Three proposed lower bounds for one electron and charges 3/4 and 3/4 at R = 3.3

In atomic units and in the continuum, h = −∇²/2 − 3/(4r₁) − 3/(4r₂), with the centres fixed 3.3 apart. E is its lowest level.
Test these claims.
(a) Give the centres 3/5 and 2/5 of the kinetic energy: E ≥ −(9/32)/(3/5) − (9/32)/(2/5).
(b) The 1s orbital of the first centre is that atom's exact ground state, so perturbing it to first order gives E ≥ −9/32 − (3/4)·(1 − 3.475·e^(−4.95))/3.3.
(c) exp(−3r₁/4 − 3r₂/4) has the local energy −9/16 − (9/16)·cos θ, with θ the angle at the electron. Where r₁ = r₂ = 3.3, θ = 60°, and the electron is mostly closer, so E ≥ −9/16 − 9/32.

Final and intermediate bounds are rounded outwards (lower ones down, upper ones up) unless marked otherwise, with their coefficients and those of P rounded in the safe direction. Gaps come from the printed bounds.

1. A bound that holds. Put ξ = (r₁ + r₂)/3.3, η = (r₂ − r₁)/3.3, x = η² and ψ = (ξ + c)^σ·e^(−pξ)P(x), with σ = 4.95/(2p) − 1. Then hψ/ψ + 2p²/3.3² = (GP/P − f)/(2r₁r₂), where y = 1/(ξ + c),
f = σ[2pc + σ + 1 − 2(p(c² − 1) + cσ)y + (σ − 1)(c² − 1)y²] and GP = (1 − x)(p²P − 2P′ − 4xP″) + 4xP′.
By Barta's inequality, P > 0 and GP ≥ P·max f prove that h is at least −2p²/R², with R the distance between the centres. P comes from the power series, and a polynomial is nonnegative on [0, 1] if its coefficients' running sums are.
At p = 1.76, σ = 4.95/3.52 − 1 = 0.40625, and c = 0.9 gives f ≤ 1.859 − 0.025y + 0.046y² ≤ 1.859 for 0 < y ≤ 1/1.9.
P = 1 + 0.6x + 0.1x² has GP − 1.859P = 0.0386 + 0.04556x + 0.2653x² − 0.30976x³, with running sums 0.0386, 0.08416, 0.34946, 0.0397.
So E ≥ −2·1.76²/3.3² = −128/225 ≥ −0.5689.

2. A trial state. Take e^(−1.6ξ)Y with Y = 1 + 0.7η². The volume element is (ξ² − η²)dξ dη. So for charges Z₁ and Z₂ and a decay rate w in ξ, ⟨h⟩ = 2⟨w²(ξ² − 1) + (1 − η²)Y′²/Y² − R(Z₁ + Z₂)ξ − R(Z₁ − Z₂)η⟩/(R²⟨ξ² − η²⟩), with separate averages over ξ and η. The weight e^(−3.2ξ) on ξ > 1 gives ⟨ξ⟩ = 21/16 and ⟨ξ²⟩ = 233/128. Also
Y² = 1 + 1.4η² + 0.49η⁴ and (1 − η²)Y′² = 1.96η² − 1.96η⁴.
The weight Y² has mean 2347/1500 on |η| < 1, and gives ⟨η²⟩ = 1025/2347 and ⟨(1 − η²)Y′²/Y²⟩ = 392/2347. So
⟨h⟩ ≈ 2(1.6²·0.8203 + 0.16702 − 4.95·1.3125)/(3.3²(1.8203 − 0.43673)), and ⟨h⟩ ≤ −0.5614.

3. The claims.
(a) comes to −1.1719 (rounded down), and is sound. The best share for the first is 1/2, which gives −9/8.
(b) comes to −0.5030 (rounded down), and is false: the trial state lies at least 0.0584 below it. E is concave in the second charge, so its tangent is an upper bound.
(c) comes to −0.8437 (rounded up). That's true, as E ≥ −0.5689, but the argument fails. Barta's bound needs the least local energy anywhere, however unlikely the place. On the axis beyond either centre θ = 0, which gives −9/8.

Result: −0.5689 ≤ E ≤ −0.5614. Relative to the trial state's total binding, 0.5614, the gaps are 1.3% (local energy) and 109% (claim (a)).